Twelve spin-½ bosons on Haldane's sphere at 2l = 7 with Coulomb repulsion, total spin 1

N = 12 spin-½ bosons share the 8 orbitals of one Landau level on a sphere, a finite shell with l = 7/2. That is one flux quantum above the value 2l = (1/2) N of the bosonic integer Hall ν = 2 state. With n_m the number of pairs of angular momentum 2l − m (spin triplets for even m, singlets otherwise), and Haldane's pseudopotentials V_m as coefficients,
H = 1.0012 n₀ + 0.5178 n₁ + 0.4028 n₂ + 0.3491 n₃ + 0.3187 n₄ + 0.3005 n₅ + 0.29 n₆ + 0.2851 n₇.
These are the rounded values for 1/r (in units of e²/εℓ) in the n = 0 Landau level, with r the chord in magnetic lengths ℓ and radius √(7/2). There is no neutralizing background. Bound the lowest energy E with total spin S = 1.

Bounds are rounded outwards (lower ones down, upper ones up), and the certificate's constant down. Gaps come from the printed numbers, and the shares of the excess are rounded to sum to 100%.

The 8 numbers n_m ≥ 0 sum to 66, of which S(S + 1)/2 + 3N(N − 2)/8 = 46 are triplets. Spread evenly over the pair states they give 37.14, the mean energy of all 594,594 states with S = S_z = 1. The best S = 1 vector in 106,872 occupation states (17 s) gives E ≤ 31.51. Gaps to the upper bound are given as shares of the 5.63 gained below that mean.

Minimizing ⟨H⟩ over mean n_m, under conditions that every state obeys, bounds E from below. The rank-k density multipole has the square G_k = 12 + 2 Σ R_k(m) n_m ≥ 0, where the 6j symbol in R_k(m) = 8(−1)^m{7/2 7/2 7−m; 7/2 7/2 k} makes it a polynomial in x = (7 − m)(8 − m)/31.5 − 1: R₁ = x, R₂ = (63 x² + 2 x − 21)/40. The spin density gives G′_k = 36 + 2 (Σ_triplet − 3 Σ_singlet) R_k n_m ≥ 0.
With G₁ alone, the minimum 26.35 has n₁ = 5, n₂ = 46 and n₃ = 15, where R₁ ≈ 0.333, −0.048, −0.365 and G₁ = 0.
With G₁ and G₂ alone, the minimum 29.55 has n₀ ≈ 4.06, n₁ = 20, n₂ = 343/13 and n₆ = 140/9, where R₂ ≈ 0.467, −0.333, −0.524, 0.810 and G₁ = G₂ = 0.
With G₁, …, G₃ alone, the minimum 30.46 has n₀ ≈ 6.32, n₁ = 20, n₂ = 614/39, n₄ = 581/33 and n₆ = 19/3, where R₃ ≈ 0.212, −0.515, −0.013, 0.403, −0.619 and G₁ = G₂ = G₃ = 0.
Each row gives the bound, and the multipole that its minimum violates most (relative to its constant term), both from unrounded n_m.
conditions | E ≥ | gap | worst multipole | time
G_k, k ≤ 1 | 26.35 | 92% | G₂ = −50 | <1 ms
G_k, k ≤ 2 | 29.55 | 35% | G₃ = −27 | <1 ms
G_k, k ≤ 3 | 30.46 | 19% | G′₁ = −29 | <1 ms
all G_k, G′_k | 30.64 | 15% | all ≥ 0 | 2 ms
Onsager's choice, subtracting the potential's own multipole expansion, gives 30.31 (gap 21%).

A rounded certificate for the full linear program subtracts
0.2083 G₁ + 0.1159 G₂ + 0.0339 G₃ + 0.0058 G′₁ + 0.0427 (triplets − 46)
from H, leaving the constant −2.5418 and pair energies ≥ 0.5026. So E ≥ 66·0.5026 − 2.5418 ≥ 30.62. The best trial state's excess of 0.89 over that sits, by unrounded values, in G₂ (31%), G₃ (27%), G₁ (18%), G′₁ (13%) and n₃ (10%), with the other 1% in smaller terms. The unrounded certificate, which isn't printed, proves the stronger 30.64.

In all, 30.64 ≤ E ≤ 31.51, with the lower bound from the unrounded certificate.

The mean n_m at each optimum, and the structure factor from all the unrounded n_m (uncertified):
m | x | spread evenly | linear program | best trial
0 | 0.78 | 19.17 | 6.99 | 9.15
1 | 0.33 | 9.29 | 17.25 | 13.84
2 | −0.05 | 14.06 | 18.99 | 18.98
3 | −0.37 | 6.43 | 0 | 2.50
4 | −0.62 | 8.94 | 16.44 | 13.69
5 | −0.81 | 3.57 | 0 | 2.65
6 | −0.94 | 3.83 | 3.58 | 4.18
7 | −1.00 | 0.71 | 2.75 | 1.00
G_k/12 for k = 1, …, 7, linear program: 0, 0, 0, 1.01, 1.29, 2.99, 1.63.
Best trial: 0.06, 0.19, 0.58, 1.07, 1.70, 2.16, 1.67.

The same conditions, spin by spin:
S | E ≥ | E ≤
0 | 30.59 | 31.29
1 | 30.64 | 31.51
2 | 30.72 | 31.63
3 | 30.85 | 31.76
4 | 31.02 | 32.02
5 | 31.28 | 32.30
6 | 31.63 | 32.52
The ground state must have S ≤ 5. A Zeeman term −B S_z forces S = 6 when B > 1.24, and can't when 0 ≤ B < 0.05.